The anatomy of a DQG certificate for cyclic CH₅BSi, (4e, 5o)

The model geometry is C1, with these bond lengths in Å: B–C 1.50; Si–C 2.05; B–Si 1.91; C–H1 1.10; C–H2 1.09; B–H3 1.20; Si–H4 1.48; Si–H5 1.49. Angles: H1–C–Si 89°, H2–C–Si 138°, H4–Si–C 102°, H5–Si–C 125°, H3–B–C 132°. Dihedrals: B–C–Si–H4 130°, H1–C–Si–B −130°, H2–C–Si–B 109°, H5–Si–C–B −104°, H3–B–C–Si 139°. H is the Coulomb Hamiltonian of 4 electrons in the 5 natural orbitals of a singlet CASSCF/cc-pVDZ solution, with 13 inner orbitals kept full. This finite model is defined by its integrals in double precision, and its lower bounds say nothing about the continuum.

Orbitals (main atomic weights):
1: σ(B–C); C 2p 39%, B 2p 32%
2: σ(Si–C); C 2p 56%, Si 3p 21%
3: mixed; C 2p 41%, B 2p 29%
4: σ*(B–C, Si–C); B 2p 24%, C 2p 20%, C 2s 16%
5: σ*(B–C, B–Si); B 2p 37%, Si 3p 11%, Si 3s 7%, non-valence 27%

The determinant Φ with occupations |22000⟩ lies at −354.3084 hartree. E is H's lowest singlet eigenvalue, in millihartree (mEh) from there, and −E will be called the correlation energy. Which spin and symmetry blocks of the D, Q and G conditions carry the lower bound, and which squares hold its slack?

Energy bounds are rounded outwards (lower ones down, upper ones up). The gaps and percentages that follow come from the printed numbers, except the channels' shares in Φ and Ψ, which are rounded to add up to 100%.

⟨H⟩ is linear in the one- and two-electron density matrices (the moments), so its minimum under conditions that every state obeys is a lower bound, here certified in interval arithmetic. The minimizing moments are called the optimum. With annihilators a, occupations n = a†a and their total N, ⟨B†B⟩ ≥ 0 for any linear combination B of monomials aa (D), a†a† (Q) or a†a (G). For aaa (T1) or a†aa (T2), the three-electron terms cancel in ⟨B†B + BB†⟩ ≥ 0. T2′ is ⟨B†B + CC†⟩ ≥ 0, where C is of type a†aa and B adds single annihilators to it. The moments are spin-invariant, and obey the sum rules ⟨X(N − 4)⟩ = ⟨XS_z⟩ = 0 for X = 1 or a†a. So the 4 electrons form 3 singlet and 3 triplet pairs, and the 6 holes 6 and 9. The singlet operators are P(p,q) = (a_p↑a_q↓ + a_q↑a_p↓)/√2, P(p,p) = a_p↑a_p↓ and C(p,q) = (a†_p↑a_q↑ + a†_p↓a_q↓)/√2, and the triplets are represented by R(p,q) = a_p↑a_q↑ and M(p,q) = a†_p↑a_q↓. Each condition thus splits into a singlet and a triplet channel, which are matrices with a row for each operator.

Full CI (50 singlet functions) gives a state Ψ with the leading weights |22000⟩ 0.970, |20200⟩ 0.011, |11110⟩ 0.0076, |02020⟩ 0.0035, |20002⟩ 0.0029, |20011⟩ 0.0012 and occupations 1.981, 1.958, 0.032, 0.019, 0.010. Ψ proves E ≤ −42.5489 and is numerically exact, so a lower bound's gap to that is its own slack. DQG gives E ≥ −44.59 in 0.07 s, a gap of 2.0411 mEh, or 4.8% of the correlation energy.

The multipliers found write H − L = Σ w B†B, with L the bound and w ≥ 0 in mEh, up to the sum rules and the spin average. So in Φ the squares add up to −L = 44.59 mEh. These are the largest, with the leading terms of each normalized B (all such details are uncertified).
block | terms of B that annihilate Φ | its other terms | w | ⟨B†B⟩ in Φ | product
G singlet | 0.79 C(1,4) + 0.42 C(2,3) − 0.39 C(1,5) + … | 0.12 C(3,2) + 0.09 C(4,1) − 0.03 C(5,1) + … | 1020 | 0.024 | 24.5
D singlet | 0.80 P(5,5) + 0.50 P(4,5) + 0.25 P(4,4) + … | 0.08 P(2,2) + 0.05 P(1,1) + 0.01 P(1,2) | 655 | 0.0091 | 5.96
G triplet | 0.62 M(1,4) + 0.43 M(2,3) − 0.37 M(1,5) + … | −0.07 M(3,2) − 0.06 M(4,1) + 0.02 M(5,1) + 0.01 M(3,1) + … | 414 | 0.0086 | 3.56
Q singlet | 0.84 P†(1,1) + 0.51 P†(2,2) + … | 0.07 P†(4,4) + 0.06 P†(5,5) + 0.06 P†(3,3) + … | 249 | 0.013 | 3.24
That is 84% of the sum.

In Ψ they add up to the gap, and the bound would be exact if every B annihilated Ψ. These are the largest there.
block | terms of B that annihilate Φ | its other terms | w | ⟨B†B⟩ in Ψ | product
G singlet | 0.79 C(1,4) + 0.42 C(2,3) − 0.39 C(1,5) + … | 0.12 C(3,2) + 0.09 C(4,1) − 0.03 C(5,1) + … | 1020 | 0.00024 | 0.245
G singlet | 0.66 C(1,2) + 0.42 C(4,3) + 0.41 C(2,5) + … | 0.08 C(2,2) − 0.08 C(1,1) + 0.02 C(5,2) + … | 395 | 0.00058 | 0.229
G singlet | 0.63 C(2,4) + 0.52 C(1,3) + 0.34 C(1,2) + … | 0.11 C(2,2) − 0.11 C(1,1) + 0.03 C(3,2) + 0.02 C(4,2) + 0.02 C(4,1) + … | 477 | 0.00043 | 0.205
G singlet | 0.42 C(2,5) − 0.38 C(2,3) + 0.33 C(1,4) + … | 0.27 C(2,2) − 0.27 C(1,1) + … | 226 | 0.00078 | 0.176
That is 42% of the sum.

Each channel's share of those two sums, over all its squares before rounding, and the bound without it:
channel | rows | in Φ | in Ψ | E ≥ without it | factor on the gap
D singlet | 15 | 18% | 10% | −48.53 | ×2.93
D triplet | 10 | < 1% | 12% | −45.97 | ×1.68
Q singlet | 15 | 8% | 8% | −45.89 | ×1.64
Q triplet | 10 | < 1% | < 1% | −44.59 | ×1.00
G singlet | 25 | 61% | 58% | −113.4 | ×34.7
G triplet | 25 | 13% | 12% | −47.23 | ×2.29

Without the G singlet, the optimum violates G, for example on orbitals 1 [σ(B–C)], 2 [σ(Si–C)], 3 [mixed] and 4 [σ*(B–C, Si–C)]. Take B₁ = a†₃↓a₂↓, B₂ = a†₂↑a₃↑ and B₃ = a†₁↑a₄↑.
rounded mean of | Ψ | optimum
B₁†B₁ = n₂↓(1−n₃↓) = n₂↓ − n₂↓n₃↓ | 0.978 | 0.959
B₂†B₂ = (1−n₂↑)n₃↑ = n₃↑ − n₂↑n₃↑ | 0.015 | 0.036
B₃†B₃ = (1−n₁↑)n₄↑ = n₄↑ − n₁↑n₄↑ | 0.007 | 0.032
B₁†B₂ = a†₂↓a₃↓a†₂↑a₃↑ = a†₂↑a†₂↓a₃↓a₃↑ | −0.105 | −0.185
B₁†B₃ = a†₂↓a₃↓a†₁↑a₄↑ = −a†₁↑a†₂↓a₄↑a₃↓ | −0.050 | −0.175
B₂†B₃ = a†₃↑a₂↑a†₁↑a₄↑ = −a†₁↑a†₃↑a₄↑a₂↑ | 0.008 | 0.000
For B = B₁ + 2B₂ + 2B₃, the last column gives ⟨B†B⟩ = 0.959 + 4×0.036 + 4×0.032 − 4×0.185 − 4×0.175 + 8×0.000 = −0.209, against 0.510 in Ψ.

Without the D singlet, the optimum violates D, for example on orbitals 2 [σ(Si–C)], 3 [mixed] and 5 [σ*(B–C, B–Si)]. Take B₁ = a₂↓a₂↑, B₂ = a₃↓a₃↑ and B₃ = a₅↓a₅↑.
rounded mean of | Ψ | optimum
B₁†B₁ = n₂↑n₂↓ | 0.975 | 0.974
B₂†B₂ = n₃↑n₃↓ | 0.012 | 0.015
B₃†B₃ = n₅↑n₅↓ | 0.004 | 0.004
B₁†B₂ = a†₂↑a†₂↓a₃↓a₃↑ | −0.105 | −0.114
B₁†B₃ = a†₂↑a†₂↓a₅↓a₅↑ | −0.053 | −0.066
B₂†B₃ = a†₃↑a†₃↓a₅↓a₅↑ | 0.006 | −0.008
For B = B₁ + 4B₂ + 4B₃, the last column gives ⟨B†B⟩ = 0.974 + 16×0.015 + 16×0.004 − 8×0.114 − 8×0.066 − 32×0.008 = −0.418, against 0.159 in Ψ.

Without the G triplet, the optimum violates G, for example on orbitals 4 [σ*(B–C, Si–C)] and 5 [σ*(B–C, B–Si)]. Take B₁ = a†₄↑a₅↓ and B₂ = a†₅↑a₅↓.
rounded mean of | Ψ | optimum
B₁†B₁ = (1−n₄↑)n₅↓ = n₅↓ − n₄↑n₅↓ | 0.0043 | 0.0040
B₂†B₂ = (1−n₅↑)n₅↓ = n₅↓ − n₅↑n₅↓ | 0.0012 | −0.0001
B₁†B₂ = −n₅↓a†₅↑a₄↑ | −0.0011 | −0.0018
The last column's −0.0001 for B₂ is already impossible, and the cross term makes it worse. For B = B₁ + 2B₂, ⟨B†B⟩ = 0.0040 − 4×0.0001 − 4×0.0018 = −0.0036, against 0.0047 in Ψ.

Without the D triplet, the optimum violates D, for example on orbitals 1 [σ(B–C)], 4 [σ*(B–C, Si–C)] and 5 [σ*(B–C, B–Si)]. Take B₁ = a₅↑a₁↑ and B₂ = a₄↑a₁↑.
rounded mean of | Ψ | optimum
B₁†B₁ = n₁↑n₅↑ | 0.0035 | 0.0027
B₂†B₂ = n₁↑n₄↑ | 0.0021 | 0.0002
B₁†B₂ = n₁↑a†₅↑a₄↑ | 0.0020 | 0.0024
In the last column the cross term's size exceeds the Cauchy–Schwarz limit √(0.0027×0.0002) = 0.0007. For B = B₁ − B₂, ⟨B†B⟩ = 0.0027 + 0.0002 − 2×0.0024 = −0.0019, against 0.0016 in Ψ.

Without the Q singlet, the optimum violates Q, for example on orbitals 1 [σ(B–C)], 4 [σ*(B–C, Si–C)] and 5 [σ*(B–C, B–Si)]. Take B₁ = a†₅↑a†₅↓, B₂ = a†₄↑a†₄↓ and B₃ = a†₁↑a†₁↓.
rounded mean of | Ψ | optimum
B₁†B₁ = (1−n₅↑)(1−n₅↓) = 1 − n₅↑ − n₅↓ + n₅↑n₅↓ | 0.9937 | 0.9927
B₂†B₂ = (1−n₄↑)(1−n₄↓) = 1 − n₄↑ − n₄↓ + n₄↑n₄↓ | 0.9859 | 0.9871
B₃†B₃ = (1−n₁↑)(1−n₁↓) = 1 − n₁↑ − n₁↓ + n₁↑n₁↓ | 0.0051 | 0.0055
B₁†B₂ = a₅↓a₅↑a†₄↑a†₄↓ = a†₄↑a†₄↓a₅↓a₅↑ | 0.0034 | 0.0055
B₁†B₃ = a₅↓a₅↑a†₁↑a†₁↓ = a†₁↑a†₁↓a₅↓a₅↑ | −0.0304 | −0.0473
B₂†B₃ = a₄↓a₄↑a†₁↑a†₁↓ = a†₁↑a†₁↓a₄↓a₄↑ | −0.0599 | −0.0724
For B = B₁ + B₂ + 14B₃, the last column gives ⟨B†B⟩ = 0.9927 + 0.9871 + 196×0.0055 + 2×0.0055 − 28×0.0473 − 28×0.0724 = −0.2828, against 0.4576 in Ψ.

Adding three-index channels to DQG, one at a time:
added | rows | E ≥ | gap closed | seconds
T1 doublet | 40 | −43.074 | 74% | 0.1
T1 quartet | 10 | −44.59 | 0% | 0.07
T2′ doublet | 130 | −42.5862 | 98% | 0.4
T2′ quartet | 50 | −42.851 | 85% | 0.1
all four | 230 | −42.5788 | 99% | 0.5